A lower bound worked in full for triplet H₂AlCH, (4e, 4o)

The model geometry, chosen for the triplet, is planar C2v, with these bond lengths in Å: Al–C 1.90; C–H1 1.09; Al–H2, Al–H3 1.59. Angles: Al–C–H1 180°, H2–Al–C 119°. H is the Coulomb Hamiltonian of 4 electrons in the 4 natural orbitals of a ³A₂ CASSCF/cc-pVDZ solution, with 9 inner orbitals (6 a₁, 1 b₁, 2 b₂) kept full.

Orbitals (C2v labels; main atomic weights):
1 (a₁): σ(C–H1); H1 1s 43%, C 2p 37%
2 (b₁): C 2pπ
3 (b₂): C 2p
4 (a₁): σ*(C–H1); H1 1s 55%, C 2p 22%

With E_pq = Σ_σ a†_pσ a_qσ, and leaving out the constant energy of the nuclei and inner orbitals, H = Σ h_pq E_pq + ½ Σ (pq|rs)(E_pq E_rs − δ_qr E_ps). The integrals below, rounded to whole millihartrees (mEh), define this finite model, whose lower bounds say nothing about the continuum. Those not related to them by permutation symmetry are zero.
h₁₁ = −2255, h₂₂ = −1681, h₃₃ = −1711, h₄₄ = −1367, h₁₄ = −160
(11|11) = 694, (22|22) = 495, (33|33) = 525, (44|44) = 672, (11|22) = 444, (11|33) = 462, (11|44) = 655, (22|33) = 460, (22|44) = 440, (33|44) = 458
(12|12) = 35, (13|13) = 39, (14|14) = 159, (23|23) = 25, (24|24) = 25, (34|34) = 29
(11|14) = −5, (12|24) = 25, (13|34) = 28, (14|22) = 92, (14|33) = 97, (14|44) = −29

Enclose its lowest triplet energy E by a trial state and a certificate short enough to check.

Energy bounds are rounded outwards (lower ones down, upper ones up), and floors on eigenvalues and the certificate's constant are rounded down. Gaps come from the printed energies.

The determinant Φ with occupations |2110⟩ and parallel open spins has E₀ = 2h₁₁ + h₂₂ + h₃₃ + (11|11) + 2(11|22) + 2(11|33) + (22|33) − (12|12) − (13|13) − (23|23) = −5035. These orthogonal functions have its spin:
E₄₁²Φ/2, with coupling to Φ (14|14) = 159, lies −2h₁₁ + 2h₄₄ − (11|11) + (44|44) − 2(11|22) − 2(11|33) + 2(22|44) + 2(33|44) + (12|12) + (13|13) − (24|24) − (34|34) = 1758 above it
E₄₃E₃₁Φ, with squared norm 2 and coupling to Φ h₁₄ + (11|14) + (13|34) + (14|22) + (14|33) = 52
E₂₁E₄₂Φ, with squared norm 2 and coupling to Φ −h₁₄ − (11|14) + 2(12|24) + (13|34) − (14|22) − (14|33) = 54
On Φ and these, H − E₀ has the lower triangle [0; 159, 1758; 52, −81, 1620; 54, −25, −120, 1644]. The coefficients 1, −0.09, −0.04, −0.04 give E ≤ −5035 − 18.785/1.0145 ≤ −5053.51. Full CI, which is numerically exact, gives E ≤ −5053.549, so the correlation energy E₀ − E is 18.549 mEh.

On 4 electrons, H is a sum over pairs of K = (h + h′)/3 + v, where h and h′ act on the pair's two electrons and v is their repulsion. A triplet has on average 2 singlet and 4 triplet pairs. Each costs at least K's lowest eigenvalue for its spin (the D condition). The normalized pair 11 has 2×(−2255)/3 + 694 = −809.3, and 12 has (−2255 − 1681)/3 + 444 ± 35. Here are K's blocks, as rounded lower triangles, each with a floor on its eigenvalues that was proved by exact elimination.
Singlet 11, 14, 22, 33, 44: [−809.3; −82.5, −393.3; 35.0, 35.4, −625.7; 39.0, 39.6, 25.0, −615.7; 159.0, −116.4, 25.0, 29.0, −239.3] ≥ −865.5
Singlet 12, 24: [−833.0; 63.7, −551.0] ≥ −846.8
Singlet 13, 34: [−821.0; 71.7, −539.0] ≥ −838.2
Singlet 23: at least −645.7
Triplet 12, 24: [−903.0; −13.7, −601.0] ≥ −903.7
Triplet 13, 34: [−899.0; −15.7, −597.0] ≥ −899.9
Triplet 14: at least −711.4
Triplet 23: at least −695.7
So E ≥ −2×865.5 − 4×903.7 = −5345.8, a gap of 1576% of the correlation energy.

Holes give the Q condition. The full shell has the Fock elements F₁₁ = −2255 + 694 + 2×444 − 35 + 2×462 − 39 + 2×655 − 159 = 1328, F₂₂ = −1681 + 495 + 2×444 − 35 + 2×460 − 25 + 2×440 − 25 = 1417, F₃₃ = −1711 + 525 + 2×462 − 39 + 2×460 − 25 + 2×458 − 29 = 1481, F₄₄ = −1367 + 672 + 2×655 − 159 + 2×440 − 25 + 2×458 − 29 = 2198 and F₁₄ = 131, and the energy tr(h + F) = −590. Its 4 holes have −F for h and the same repulsion, and form 2 singlet and 4 triplet pairs.
Singlet 11, 14, 22, 33, 44: [−191.3; −68.8, −361.3; 35.0, 35.4, −449.7; 39.0, 39.6, 25.0, −462.3; 159.0, −102.8, 25.0, 29.0, −793.3] ≥ −850.4
Singlet 12, 24: [−436.0; 73.3, −740.0] ≥ −756.8
Singlet 13, 34: [−435.3; 81.3, −739.3] ≥ −759.8
Singlet 23: −481.0
Triplet 12, 24: [−506.0; −23.3, −790.0] ≥ −792.0
Triplet 13, 34: [−513.3; −25.3, −797.3] ≥ −799.6
Triplet 14: at least −679.4
Triplet 23: −531.0
So E ≥ −590 − 2×850.4 − 4×799.6 = −5489.2, a gap of 2349%.

Subtracting squares first does better. Let γ_pq = ⟨E_pq⟩ and Γ_pq,rs = Σ_στ ⟨a†_pσ a†_qτ a_sτ a_rσ⟩ = Γ_qp,sr = Γ_rs,pq in a real state, so that ⟨H⟩ = Σ h_pq γ_pq + ½ Σ (pr|qs) Γ_pq,rs. ‖B‖² is ⟨B†B⟩ summed over any spin components, P†_pq = a†_p↑a†_q↓ + a†_q↑a†_p↓ (one term if p = q), and σ_pq = a†_p σ a_q with Pauli's matrices.
s₁ = ‖P†₁₄ − 0.34P†₁₁ − 0.04P†₄₄‖² = 2.1172 − 1.1156γ₁₁ − 1.0016γ₄₄ + 0.76γ₁₄ + 0.0578Γ₁₁,₁₁ + Γ₁₄,₁₄ + Γ₁₄,₄₁ + 0.0008Γ₄₄,₄₄ − 0.68Γ₁₁,₁₄ + 0.0136Γ₁₁,₄₄ − 0.08Γ₁₄,₄₄
s₂ = ‖E₂₂ − 0.92E₁₁ − 0.88E₄₄ + 0.84E₃₃‖² = 0.8464γ₁₁ + γ₂₂ + 0.7056γ₃₃ + 0.7744γ₄₄ + 0.8464Γ₁₁,₁₁ − 1.84Γ₁₂,₁₂ − 1.5456Γ₁₃,₁₃ + 1.6192Γ₁₄,₁₄ + Γ₂₂,₂₂ + 1.68Γ₂₃,₂₃ − 1.76Γ₂₄,₂₄ + 0.7056Γ₃₃,₃₃ − 1.4784Γ₃₄,₃₄ + 0.7744Γ₄₄,₄₄
s₃ = ‖σ₁₄ − 0.1σ₄₁ − 0.05σ₃₃ − 0.04σ₂₂‖² = 0.03γ₁₁ + 0.0048γ₂₂ + 0.0075γ₃₃ + 3γ₄₄ − 2.02Γ₁₄,₁₄ − 1.01Γ₁₄,₄₁ − 0.0048Γ₂₂,₂₂ − 0.004Γ₂₃,₂₃ − 0.008Γ₂₃,₃₂ − 0.0075Γ₃₃,₃₃ + 0.6Γ₁₁,₄₄ + 0.144Γ₁₂,₂₄ + 0.072Γ₁₂,₄₂ + 0.18Γ₁₃,₃₄ + 0.09Γ₁₃,₄₃
s₄ = ‖P†₁₁ + 0.91P†₂₂ + 0.71P†₃₃ + 0.1P†₄₄‖² = 2.3422 − γ₁₁ − 0.8281γ₂₂ − 0.5041γ₃₃ − 0.01γ₄₄ + 0.5Γ₁₁,₁₁ + 0.41405Γ₂₂,₂₂ + 0.25205Γ₃₃,₃₃ + 0.005Γ₄₄,₄₄ + 0.91Γ₁₁,₂₂ + 0.71Γ₁₁,₃₃ + 0.1Γ₁₁,₄₄ + 0.6461Γ₂₂,₃₃ + 0.091Γ₂₂,₄₄ + 0.071Γ₃₃,₄₄
s₅ = ‖E₁₃ + 0.84E₃₄ + 0.1E₄₃ + 0.09E₃₁‖² = 0.0081γ₁₁ + 1.01γ₃₃ + 0.7056γ₄₄ + 0.1512γ₁₄ + 1.0081Γ₁₃,₃₁ + 0.7156Γ₃₄,₄₃ + 0.18Γ₁₁,₃₃ + 0.3512Γ₁₃,₃₄ + 1.698Γ₁₄,₃₃ + 0.168Γ₃₃,₄₄
s₆ = ‖E₁₂ + 0.83E₂₄ + 0.1E₄₂ + 0.08E₂₁‖² = 0.0064γ₁₁ + 1.01γ₂₂ + 0.6889γ₄₄ + 0.1328γ₁₄ + 1.0064Γ₁₂,₂₁ + 0.6989Γ₂₄,₄₂ + 0.16Γ₁₁,₂₂ + 0.3328Γ₁₂,₂₄ + 1.676Γ₁₄,₂₂ + 0.166Γ₂₂,₄₄
s₇ = ‖E₃₃ + 0.31E₁₄ − 1‖² = 1 − γ₃₃ + 0.0961γ₄₄ − 0.62γ₁₄ + 0.0961Γ₁₄,₄₁ + Γ₃₃,₃₃ + 0.62Γ₁₃,₄₃
s₈ = ‖P†₂₂ − 0.74P†₃₃ − 0.38P†₁₁ − 0.04P†₄₄‖² = 1.6936 − 0.1444γ₁₁ − γ₂₂ − 0.5476γ₃₃ − 0.0016γ₄₄ + 0.0722Γ₁₁,₁₁ + 0.5Γ₂₂,₂₂ + 0.2738Γ₃₃,₃₃ + 0.0008Γ₄₄,₄₄ − 0.38Γ₁₁,₂₂ + 0.2812Γ₁₁,₃₃ + 0.0152Γ₁₁,₄₄ − 0.74Γ₂₂,₃₃ − 0.04Γ₂₂,₄₄ + 0.0296Γ₃₃,₄₄

In ⟨H⟩ − 227.3s₁ − 23s₂ − 240.8s₃ − 38s₄ − 36s₅ − 32s₆ − 13.1s₇ − 16s₈, these coefficients change:
constant: −2.1172×227.3 − 2.3422×38 − 13.1 − 1.6936×16 ≥ −610.45
γ₁₁: −2255 + 1.1156×227.3 − 0.8464×23 − 0.03×240.8 + 38 − 0.0081×36 − 0.0064×32 + 0.1444×16 ≈ −1988.3
γ₂₂: −1681 − 23 − 0.0048×240.8 + 0.8281×38 − 1.01×32 + 16 ≈ −1690.01
γ₃₃: −1711 − 0.7056×23 − 0.0075×240.8 + 0.5041×38 − 1.01×36 + 13.1 + 0.5476×16 ≈ −1724.38
γ₄₄: −1367 + 1.0016×227.3 − 0.7744×23 − 3×240.8 + 0.01×38 − 0.7056×36 − 0.6889×32 − 0.0961×13.1 + 0.0016×16 ≈ −1927.85
γ₁₄: −320 − 0.76×227.3 − 0.1512×36 − 0.1328×32 + 0.62×13.1 ≈ −494.32
Γ₁₁,₁₁: 347 − 0.0578×227.3 − 0.8464×23 − 0.5×38 − 0.0722×16 ≈ 294.24
Γ₁₂,₁₂: 444 + 1.84×23 = 486.32
Γ₁₂,₂₁: 35 − 1.0064×32 ≈ 2.8
Γ₁₃,₁₃: 462 + 1.5456×23 ≈ 497.55
Γ₁₃,₃₁: 39 − 1.0081×36 ≈ 2.71
Γ₁₄,₁₄: 655 − 227.3 − 1.6192×23 + 2.02×240.8 ≈ 876.87
Γ₁₄,₄₁: 159 − 227.3 + 1.01×240.8 − 0.0961×13.1 ≈ 173.65
Γ₂₂,₂₂: 247.5 − 23 + 0.0048×240.8 − 0.41405×38 − 0.5×16 ≈ 201.92
Γ₂₃,₂₃: 460 − 1.68×23 + 0.004×240.8 ≈ 422.32
Γ₂₃,₃₂: 25 + 0.008×240.8 ≈ 26.93
Γ₂₄,₂₄: 440 + 1.76×23 = 480.48
Γ₂₄,₄₂: 25 − 0.6989×32 ≈ 2.64
Γ₃₃,₃₃: 262.5 − 0.7056×23 + 0.0075×240.8 − 0.25205×38 − 13.1 − 0.2738×16 ≈ 221.02
Γ₃₄,₃₄: 458 + 1.4784×23 ≈ 492
Γ₃₄,₄₃: 29 − 0.7156×36 ≈ 3.24
Γ₄₄,₄₄: 336 − 0.0008×227.3 − 0.7744×23 − 0.005×38 − 0.0008×16 ≈ 317.8
Γ₁₁,₁₄: −10 + 0.68×227.3 ≈ 144.56
Γ₁₁,₂₂: 35 − 0.91×38 − 0.16×32 + 0.38×16 = 1.38
Γ₁₁,₃₃: 39 − 0.71×38 − 0.18×36 − 0.2812×16 ≈ 1.04
Γ₁₁,₄₄: 159 − 0.0136×227.3 − 0.6×240.8 − 0.1×38 − 0.0152×16 ≈ 7.39
Γ₁₂,₂₄: 50 − 0.144×240.8 − 0.3328×32 ≈ 4.68
Γ₁₂,₄₂: 184 − 0.072×240.8 ≈ 166.66
Γ₁₃,₃₄: 56 − 0.18×240.8 − 0.3512×36 ≈ 0.01
Γ₁₃,₄₃: 194 − 0.09×240.8 − 0.62×13.1 ≈ 164.21
Γ₁₄,₂₂: 50 − 1.676×32 ≈ −3.63
Γ₁₄,₃₃: 56 − 1.698×36 ≈ −5.13
Γ₁₄,₄₄: −58 + 0.08×227.3 ≈ −39.82
Γ₂₂,₃₃: 25 − 0.6461×38 + 0.74×16 ≈ 12.29
Γ₂₂,₄₄: 25 − 0.091×38 − 0.166×32 + 0.04×16 = 16.87
Γ₃₃,₄₄: 29 − 0.071×38 − 0.168×36 − 0.0296×16 ≈ 19.78
Sharing each, unrounded, among its equal moments gives new integrals, and a new K.
Singlet 11, 14, 22, 33, 44: [−737.05; −14.29, −254.86; 1.38, −2.57, −722.83; 1.04, −3.63, 12.29, −707.55; 7.39, −144.67, 16.87, 19.78, −649.62] ≥ −737.71
Singlet 12, 24: [−736.99; 3.28, −722.84] ≥ −737.72
Singlet 13, 34: [−737.30; −0.28, −722.17] ≥ −737.31
Singlet 23: at least −688.88
Triplet 12, 24: [−742.58; 1.39, −728.11] ≥ −742.72
Triplet 13, 34: [−742.72; 0.29, −728.64] ≥ −742.73
Triplet 14: at least −602.16
Triplet 23: at least −742.74
So E ≥ −610.45 − 2×737.72 − 4×742.74 = −5056.85, a gap of 18%, and with the short trial state −5056.85 ≤ E ≤ −5053.51.

What each square buys, with the weights optimized afresh each time:
square | E ≥ with those up to it | E ≥ with all but it
s₁ | −5264 | −5104.8
s₂ | −5201.7 | −5154.5
s₃ | −5147.6 | −5082.5
s₄ | −5120.6 | −5077.6
s₅ | −5110.7 | −5120.6
s₆ | −5061.0 | −5110.7
s₇ | −5058.3 | −5061.0
s₈ | −5056.6 | −5058.3

A semidefinite program over all squares of aa, a†a† and a†a (DQG) certifies −5055.275 (a gap of 9.3%, in 0.05 s). Adding T1 and T2′, the sums of two squares of cubic operators whose three-electron terms cancel, gives −5053.550 (exact but for rounding).